The best shape of cluster for the spinless t–V model on a two-dimensional net with four-rings, hexagons and three sites per cell at n = 1/2

Spinless fermions move on an infinite two-dimensional lattice with sites A, B and C in each cell. Each cell's bonds, with the far end's cell offset in brackets, are of three types:
  α: A–B
  β: B–C, C–A(0,1)
  γ: A–A(1,0), B–B(1,0)
Coordination numbers are 4 for A and B, and 2 for C.

  H = Σ_bonds [−t T_ij + V q_i q_j],

with T_ij = c†_i c_j + h.c. and q_i = n_i − ½. Here t = 1 and V = −0.5. There are n = 1/2 fermions per site, or 3/2 per cell, and e is the ground-state energy per site.

Which of these clusters of nine sites gives the highest lower bound on e? Sites are named by position, so B10 is site B of cell (1,0).
  (a) A01 C10 A11 B11 C11 A12 B12 C12 A21
  (b) A01 C10 A11 A20 B20 A21 B30 C30 A31
  (c) A01 A10 B10 C10 A11 A20 C20 A21 A31
  (d) B00 C00 A01 A10 B10 C10 B20 C20 A21
  (e) A01 A11 C20 A21 B21 A31 B31 B41 B51
  (f) A01 B10 C10 A11 B11 B20 A21 B21 B31
  (g) A00 B00 C00 A10 B10 C10 A20 B20 C20
  (h) A00 B00 C00 A10 B10 A20 B20 A30 B30
  (i) A01 B01 C10 A11 B11 A21 B21 A31 B31

Bounds are rounded outwards (lower ones down, upper ones up). Gaps come from the printed numbers.

Averaging a ground state over the lattice's symmetries keeps its energy and gives equivalent terms equal means. The equivalent sites are A ~ B. So if a cluster operator h has the same total coefficient, for each type of term, as one cell of H, then 3e = ⟨h⟩, which is at least the lowest level λ of h over all sectors of particle number. Particle–hole symmetry makes a chemical potential unnecessary. A cluster's means refer to the lowest state of h, or to a mixture if there are several. A cell has one α bond, two β bonds and two γ bonds, so with the sites numbered as listed, equal weights are:
cluster | bonds | shape | weight of a bond (α, β, γ) | of a site (A, C)
(a) | α 34 67, β 23 45 56 78, γ 13 39 | tree | 1/2, 1/2, 1 | 1/3, 1/3
(b) | α 45, β 23 78 89, γ 13 36 57 69 | tree | 1, 2/3, 1/2 | 2/7, 1/2
(c) | α 23, β 34 45 78, γ 15 26 58 89 | tree | 1, 2/3, 1/2 | 2/7, 1/2
(d) | α 45, β 12 23 56 78 89, γ 15 57 | tree | 1, 2/5, 1 | 1/3, 1/3
(e) | α 45 67, β 34, γ 12 24 46 57 78 89 | 4-ring, five dangling sites | 1/2, 2, 1/3 | 1/4, 1
(f) | α 45 78, β 23 34, γ 14 26 47 58 89 | 4-ring, five dangling sites | 1/2, 1, 2/5 | 1/4, 1
(g) | α 12 45 78, β 23 56 89, γ 14 25 47 58 | two 4-rings, three dangling sites | 1/3, 2/3, 1/2 | 1/3, 1/3
(h) | α 12 45 67 89, β 23, γ 14 25 46 57 68 79 | three 4-rings, one dangling site | 1/4, 2, 1/3 | 1/4, 1
(i) | α 12 45 67 89, β 34, γ 14 25 46 57 68 79 | three 4-rings, one dangling site | 1/4, 2, 1/3 | 1/4, 1

Upper bounds come from trial states. Uncorrelated sites, filled at random, have energy 0. A Hartree–Fock state with about equal densities on equivalent sites gives e ≤ −0.7379. Separate strips holding 9/10 of the bonds, in matrix-product states of bond dimension 50, give e ≤ −0.7009. A gap is the distance from a lower bound to −0.7379, relative to the energy 0.7379 gained over the uncorrelated sites.

N lists the particle numbers in one optimal mixture, with uncertified probabilities.
cluster | equal weights | optimized weights | gap | N | seconds
(a) | −0.9082 | −0.8236 | 12% | 2 (0.05), 3 (0.40), 4 (0.05), 5 (0.05), 6 (0.40), 7 (0.05) | 0.4
(b) | −1.0201 | −0.9924 | 34% | 3 (0.07), 4 (0.43), 5 (0.43), 6 (0.07) | 0.3
(c) | −0.9742 | −0.9455 | 28% | 4 (0.50), 5 (0.50) | 0.4
(d) | −0.8815 | −0.8217 | 11% | 3 (0.50), 6 (0.50) | 0.2
(e) | −1.0218 | −0.8262 | 12% | 2 (0.135), 3 (0.363), 6 (0.363), 7 (0.136), others (0.003) | 0.5
(f) | −0.8731 | −0.8203 | 11% | 3 (0.47), 4 (0.03), 5 (0.03), 6 (0.47) | 0.5
(g) | −0.9183 | −0.8231 | 12% | 2 (0.045), 3 (0.076), 4 (0.379), 5 (0.379), 6 (0.076), 7 (0.045) | 0.3
(h) | −1.0136 | −0.9139 | 24% | 3 (0.08), 4 (0.42), 5 (0.42), 6 (0.08) | 0.5
(i) | −0.9851 | −0.8250 | 12% | 2 (0.122), 3 (0.173), 4 (0.205), 5 (0.205), 6 (0.173), 7 (0.122) | 0.6

Cluster (f) is best either way. More bonds do not settle it: (h) has 11, against 9 in (f). Reweighting helps (e) most, by 0.1956.

The weights of (b) round to
  h = −T_45 − 0.83 T_23 − 0.71 T_78 − 0.46 T_89 − 0.58 T_13 − 0.58 T_36 − 0.78 T_57 − 0.06 T_69 − 0.5 q_4 q_5 − 0.44 q_2 q_3 − 0.41 q_7 q_8 − 0.15 q_8 q_9 − 0.24 q_1 q_3 − 0.23 q_3 q_6 − 0.37 q_5 q_7 − 0.16 q_6 q_9.
With 0, 1, 2, … fermions the lowest levels are about −0.63, −1.63, −2.49, −2.975, −2.978, −2.978, −2.975, −2.49, −1.63, −0.63. The proved minimum gives e ≥ −2.9777/3 ≥ −0.9926. A separate certificate, not shown, has less rounded coefficients, and its own minimum over all particle numbers gives −0.9924.

The weights of (d) round to
  h = −T_45 − 0.42(T_12 + T_78)/2 − 0.04(T_23 + T_89)/2 − 1.54 T_56 − 2(T_15 + T_57)/2 − 0.5 q_4 q_5 − 0.69(q_1 q_2 + q_7 q_8)/2 + 0.17(q_2 q_3 + q_8 q_9)/2 − 0.48 q_5 q_6 − (q_1 q_5 + q_5 q_7)/2.
The levels are about −0.63, −2.32, −2.40, −2.465, −2.461, −2.461, −2.465, −2.40, −2.32, −0.63. The proved minimum gives e ≥ −2.4652/3 ≥ −0.8218. A separate certificate with less rounded coefficients gives −0.8217.

For (f), h is the sum over rows of the coefficient times the average of the operators.
operators | equal share | mean at equal shares (uncertified) | optimized coefficient, rounded
T_ij on α bonds, total −1:
  T_45 | 1/2 | 0.43 | −0.97
  T_78 | 1/2 | 0.58 | −0.03
T_ij on β bonds, total −2:
  T_23 | 1/2 | 0.72 | −0.3
  T_34 | 1/2 | 0.59 | −1.7
T_ij on γ bonds, total −2:
  T_14 | 1/5 | 0.50 | −0.92
  T_26 | 1/5 | 0.58 | −0.06
  T_47 | 1/5 | 0.29 | −0.98
  T_58 | 1/5 | 0.41 | −0.03
  T_89 | 1/5 | 0.63 | −0.01
q_i q_j on α bonds, total −0.5:
  q_4 q_5 | 1/2 | −0.03 | −0.47
  q_7 q_8 | 1/2 | −0.06 | −0.03
q_i q_j on β bonds, total −1:
  q_2 q_3 | 1/2 | −0.12 | −0.36
  q_3 q_4 | 1/2 | −0.07 | −0.64
q_i q_j on γ bonds, total −1:
  q_1 q_4 | 1/5 | −0.04 | −0.39
  q_2 q_6 | 1/5 | −0.07 | −0.06
  q_4 q_7 | 1/5 | −0.001 | −0.53
  q_5 q_8 | 1/5 | −0.02 | −0.03
  q_8 q_9 | 1/5 | −0.08 | 0.01
The levels are about −0.63, −2.34, −2.448, −2.462, −2.462, −2.462, −2.462, −2.448, −2.34, −0.63. The proved minimum gives e ≥ −2.4625/3 ≥ −0.8209. A separate certificate with less rounded coefficients gives −0.8203. Equal weights let ⟨T_89⟩ exceed ⟨T_47⟩ by 0.34, and the optimum brings both to about 0.42. Site 9 ends up nearly unused.

The gap 0.0824 of (f) splits among the terms of H by the difference of their uncertified means:
term | coefficient per site | mean in the bound | in the best trial state | part of the gap
T_ij on α bonds | −1/3 | 0.4224 | 0.3122 | 0.0367
T_ij on β bonds | −2/3 | 0.6691 | 0.6103 | 0.0392
T_ij on γ bonds | −2/3 | 0.4247 | 0.4147 | 0.0067
q_i q_j on α bonds | −1/6 | −0.0310 | −0.0244 | −0.0011
q_i q_j on β bonds | −1/3 | −0.1030 | −0.0931 | −0.0033
q_i q_j on γ bonds | −1/3 | −0.0307 | −0.0430 | 0.0041
These approximate parts add up to 0.0823.

Two shapes can share H, each adding its own λ. Pairing (f) with (a), (b), (c), (d), (e), (g), (h) or (i) gains nothing at this precision.

Result: −0.8203 ≤ e ≤ −0.7379, a gap of 11%. The lower bound comes from the separate certificate for cluster (f).

With V tripled, the optimized bounds become (a) −0.7798, (b) −0.8524, (c) −0.8232, (d) −0.7684, (e) −0.7725, (f) −0.7630, (g) −0.7454, (h) −0.7916 and (i) −0.7567, so now (g) is best.